Two-sided bounds for a Dirac particle in the soft-core Coulomb potential

In the continuum in three dimensions (ħ = c = 1, unit mass), the radial Dirac equations are G′ + κG/r = (1 + E − V)F and F′ − κF/r = (1 − E + V)G, with V = −2/√(r² + 0.25). Bound the lowest level above −1 for κ = −3 (3d5/2), κ = 2 (3d3/2) and κ = −4 (4f7/2). Errors are relative to the binding energy 1 − E.

Bounds are rounded outwards (lower ones down, upper ones up). Errors come from the printed numbers.

Eliminating F shows that Q = ∫[(G′ + κG/r)²/(1 + E − V) + (1 − E + V)G²] dr vanishes on an eigenfunction. Its denominator is positive for E > −1, as V ≤ 0. Completing the square with any guess y(r) for −F/G gives Q ≥ ∫(1 + y²)(L − E)G² dr, where L = V + (1 − y² + y′ − 2κy/r)/(1 + y²). So E ≥ inf L. Since Q falls as E rises, any G with Q < 0 at a trial energy under 1 puts a level below it (Talman's minimax). Averages are taken in G². From a simple start, and with coefficients from convex optimization, each step adds the term that does best and can be rounded and proved in interval arithmetic, with near ties going to the shorter formula. A few of the others, picked by rank, are compared with it, using unrounded and uncertified optima. The tables give L at a few radii, the lower bound's error, and the time to round and prove it. Errors are measured from the middle of a validated node count's interval.

Take κ = −3 (3d5/2). As V ≥ −2/r, E ≥ √(1 − (2/3)²) ≥ 0.745 (4.6%).
1. With y = 0.37, L = V + (0.8631 + 2.22/r)/1.1369 ≥ 0.7511, tightest at r ≈ 3.9.
2. Adding r/√(1 + r²) removes 87% of the error. That gain would be 87% as large with e^(−r) and 41% with r/(2 + r). With y = 0.116 + 0.2512r/√(1 + r²), y′ + 6y/r = 0.696/r + 0.2512(7 + 6r²)/(1 + r²)^(3/2) and L ≥ 0.75564, tightest at r ≈ 3.9.
3. Adding r/(4 + r²) removes 93% of the error. That gain would be 97% as large with r/√(25 + r²) and 66% with 1/(5 + r). With y = 0.1292 + 0.24296r/√(1 + r²) − 0.02645r/(4 + r²), y′ + 6y/r = 0.7752/r + 0.24296(7 + 6r²)/(1 + r²)^(3/2) − 0.02645(28 + 5r²)/(4 + r²)² and L ≥ 0.756254, tightest at r ≈ 1.4 and 5.9.
4. Adding r e^(−5r) removes 58% of the error. That gain would be 52% as large with e^(−5r) and 1.8% with e^(−r). With y = 0.1266 + 0.2455r/√(1 + r²) − 0.02619r/(4 + r²) − 0.3r e^(−5r), y′ + 6y/r = 0.7596/r + 0.2455(7 + 6r²)/(1 + r²)^(3/2) − 0.02619(28 + 5r²)/(4 + r²)² + 0.3(5r − 7)e^(−5r) and L ≥ 0.756283, tightest at r ≈ 0.99, 2.6 and 5.9.
A node count gives 0.7563036 < E < 0.7563037.
step | L(1) | L(2.6) | L(4.2) | L(6.3) | L(10) | error | time
1 | 0.9230 | 0.7548 | 0.7512 | 0.7527 | 0.7547 | 2.1% | 20 ms
2 | 0.75608 | 0.75647 | 0.75567 | 0.75646 | 0.75790 | 0.27% | 0.1 s
3 | 0.75798 | 0.756261 | 0.756257 | 0.756254 | 0.756284 | 0.020% | 0.3 s
4 | 0.756285 | 0.756285 | 0.756290 | 0.756286 | 0.756320 | 0.0085% | 0.5 s
G = r³ e^(−0.81r) has ⟨V⟩ ≈ −0.531684 and ⟨0.81²/(1.7574 − V)⟩ ≈ 0.289080, whose sum is below −0.2426, so E ≤ 0.7574 (0.45%). G = r^2.56 e^(−0.696r) has ⟨V⟩ ≈ −0.53437434 and ⟨(0.44/r + 0.696)²/(1.756374 − V)⟩ ≈ 0.29074737, whose sum is below −0.243626, so E ≤ 0.756374 (0.029%). The Schrödinger equation gives about 0.7823, rest mass included, which these bounds exclude even without the node count.

Take κ = 2 (3d3/2).
1. With y = −0.88/r + 0.03, y′ − 4y/r = 4.4/r² − 0.12/r and L ≥ 0.621, tightest at r ≈ 2.4.
2. Adding r/(2 + r) removes 98% of the error. That gain would be 95% as large with r/√(25 + r²). With y = −0.675/r − 0.6813 + 1.1087r/(2 + r), y′ − 4y/r = 3.375/r² + 2.7252/r − 2.2174(3 + 2r)/(2 + r)² and L ≥ 0.691, tightest at r ≈ 0.95, 2.9 and ∞.
3. Adding r/√(25 + r²) removes 54% of the error. That gain would be 78% as large with r e^(−0.1r). With y = −0.7/r − 0.624 + 0.96r/(2 + r) + 0.0786r/√(25 + r²), y′ − 4y/r = 3.5/r² + 2.496/r − 1.92(3 + 2r)/(2 + r)² − 0.0786(75 + 4r²)/(25 + r²)^(3/2) and L ≥ 0.69168, tightest at r ≈ 0.91, 2.5 and 6.3.
A node count gives 0.692253 < E < 0.692254.
step | L(0.7) | L(1.6) | L(2.9) | L(4.7) | L(8) | error | time
1 | 0.988 | 0.675 | 0.630 | 0.698 | 0.791 | 23% | 0.1 s
2 | 0.6977 | 0.6925 | 0.6910 | 0.6922 | 0.6940 | 0.41% | 0.3 s
3 | 0.69546 | 0.69245 | 0.69173 | 0.69185 | 0.69194 | 0.19% | 0.3 s
G = r³ e^(−1.1r) has ⟨V⟩ ≈ −0.713362 and ⟨(5/r − 1.1)²/(1.6987 − V)⟩ ≈ 0.411963, whose sum is below −0.3013, so E ≤ 0.6987 (2.1%). G = r^2.25 e^(−0.834r) has ⟨V⟩ ≈ −0.7168683 and ⟨(4.25/r − 0.834)²/(1.69305 − V)⟩ ≈ 0.4099169, whose sum is below −0.30695, so E ≤ 0.69305 (0.26%).

Take κ = −4 (4f7/2). As V ≥ −2/r, E ≥ √(1 − (2/4)²) ≥ 0.8660 (0.91%).
1. With y = 0.266, L = V + (0.929244 + 2.128/r)/1.070756 ≥ 0.86674, tightest at r ≈ 7.7.
2. Adding r/√(4 + r²) removes 93% of the error. That gain would be 86% as large with e^(−0.5r). With y = 0.223 + 0.0431r/√(4 + r²), y′ + 8y/r = 1.784/r + 0.1724(9 + 2r²)/(4 + r²)^(3/2) and L ≥ 0.867172, tightest at r ≈ 8.1.
3. Adding e^(−0.5r) removes 65% of the error. That gain would be 78% as large with r e^(−0.2r). With y = 0.208 + 0.05838r/√(4 + r²) + 0.00942e^(−0.5r), y′ + 8y/r = 1.664/r + 0.23352(9 + 2r²)/(4 + r²)^(3/2) + 0.00471(16/r − 1)e^(−0.5r) and L ≥ 0.867192, tightest at r ≈ 6.6 and 13.
A node count gives 0.86720284 < E < 0.86720286.
step | L(3) | L(5.2) | L(7.7) | L(11) | L(20) | error | time
1 | 0.87270 | 0.86718 | 0.86675 | 0.86688 | 0.86724 | 0.35% | 30 ms
2 | 0.867195 | 0.867209 | 0.867173 | 0.867196 | 0.867328 | 0.023% | 0.1 s
3 | 0.867197 | 0.867199 | 0.867194 | 0.867194 | 0.867211 | 0.0082% | 0.3 s
G = r⁴ e^(−0.57r) has ⟨V⟩ ≈ −0.2839106 and ⟨0.57²/(1.86746 − V)⟩ ≈ 0.1513628, whose sum is below −0.13254, so E ≤ 0.86746 (0.19%). G = r^3.55 e^(−0.504r) has ⟨V⟩ ≈ −0.282800829 and ⟨(0.45/r + 0.504)²/(1.867204 − V)⟩ ≈ 0.150004795, whose sum is below −0.132796, so E ≤ 0.867204 (0.00087%).

Without the node counts, the best bounds above put E(2) − E(−3) between −0.0647 and −0.0632, which fixes the sign of this spin–orbit splitting, and E(−4) − E(2) between 0.1741 and 0.1756.